Stark shift of cyclopropanecarbaldehyde at 80 kV/cm

Treat cyclopropanecarbaldehyde (SMILES O=CC1CC1), with the dihedral H–C–C–O near 0°, as a rigid rotor with principal axes a, b and c, ignoring nuclear spin and any torsion or inversion (whose tunnelling can average away a component of a real dipole). Its calculated dipole (B3LYP/def2-SVPD) is 3.48 D along the a axis and 0.51 D along the c axis. With no angular momentum about the field, a state is a function of the field's direction n = (x, y, z) in the frame (a, b, c). In GHz, with its rounded rotational constants, a coupling of 0.5034 per D·kV/cm and L = −i n×∇ on the unit sphere,

H = 15.94 L_x² + 3.155 L_y² + 3.006 L_z² − 140x − 21z.

Bound its lowest eigenvalue E, and how well 80 kV/cm orients the dipole. All claims are about this model, not about experiment.

Bounds, including derived ones and any figure marked "at least", are rounded outwards (lower ones down, upper ones up), and the field term's minimum is rounded down. Gaps and percentages come from the printed bounds.

The field term alone gives E ≥ −141.567. To use the kinetic energy, take Barta's bound E ≥ min Hψ/ψ with ψ = exp(k·n). The linear part of this local energy is (6.161k_x − 140)x + (19.095k_z − 21)z, when k_y = 0, and the rest is −15.94(n×k)_x² − 3.155(n×k)_y² − 3.006(n×k)_z². Cancelling the linear part, with k ≈ (22.7, 0, 1.1), proves E ≥ −1633, worse than before. The better choice k = (4.45, 0, 0.473) has

Hψ/ψ ≈ −112.5836x − 11.9681z − 0.7059x² + 13.2816xz − 63.0926y² − 62.4769z².

Add 63.185(x² + y² + z² − 1), which is zero, and complete the squares:

62.48(x + 0.1063z − 0.901)² + 0.09244y² + 0.002273(z − 0.3849)² − 113.9025.

Done in exact fractions, this gives E ≥ −113.903.

From above, k = (4.7, 0, 0.5) has |⟨n⟩| = coth 2|k| − 1/(2|k|) = 0.89421396, with |k| = 4.7265209, and energy (0.89421396/4.7265209)(3.0805·4.7² + 9.5475·0.5² − 140·4.7 − 21·0.5). Hence E ≤ −113.148.

For a convergent ladder, keep the spherical harmonics up to J, and within the rest replace the field term by its minimum, about −141.567. That lowers H and leaves only shell J + 1 coupled; higher shells lie above 3.006(J + 2)(J + 3) − 141.567. At J = 0 the coupled levels solve E = −140²/[3(−135.4 − E)] − 21²/[3(−122.5 − E)], the rest of shell 1 lies at −122.6, and the bound is the least of all these.

J | lower | Ritz (upper) | gap/|E| | time
0 | −174 | 0 | 154% | 4 ms
1 | −164 | −78 | 76% | 6 ms
2 | −148 | −102 | 41% | 7 ms
3 | −129 | −110 | 17% | 8 ms
4 | −115.0 | −112.6 | 2.1% | 7 ms
5 | −113.29 | −113.10 | 0.17% | 9 ms
6 | −113.178 | −113.165 | 0.011% | 10 ms
7 | −113.17165 | −113.17108 | 0.00050% | 20 ms
8 | −113.17142 | −113.17139 | 2.7×10⁻⁵% | 20 ms
9 | −113.17141 | −113.17140 | 8.8×10⁻⁶% | 30 ms

So the exponentials miss E by 0.65% from below and 0.021% from above, and the ladder passes them at J = 5 and J = 6. Second-order perturbation theory, −(140²/6.161 + 21²/19.095)/3 = −1068, is too low by at least 950. Harmonic libration about the field, with quanta 29.89 and 30.52, gives half their sum less 141.567, or −111.4, too high by at least 1.7. Taken alone, the dipole along a gives [−112.20, −112.19] and the dipole along c gives [−6.3781, −6.3780]; their sum is too low by at least 5.3.

E is concave in the field, and its slope against the relative field is −√(140² + 21²)⟨cos⟩, for the angle between dipole and field. At 79.2 and 80.8 kV/cm it is at least −111.90693 and −114.43666, against at most −113.1714 midway. So (−111.90693 + 113.1714)/0.01 ≤ √(140² + 21²)⟨cos⟩ ≤ (−113.1714 + 114.43666)/0.01, and for cyclopropanecarbaldehyde ⟨cos⟩ lies in [0.89320, 0.89376]. The last Ritz state has ⟨n⟩ = (0.89, 0, 0.093), uncertified, for a dipole along (0.989, 0, 0.148). The next eigenvalue of this H, 6.161 above E without a field, lies in [−71.77856, −71.77853] by the last row's matrices, which is 41.3928 to 41.3929 above it.

Gaps and ratios use the printed bounds unless stated. Intermediate decimals and uncertified values are each rounded from full precision. The comparisons with E use the table's best bounds, which are tighter than the worked exponentials'.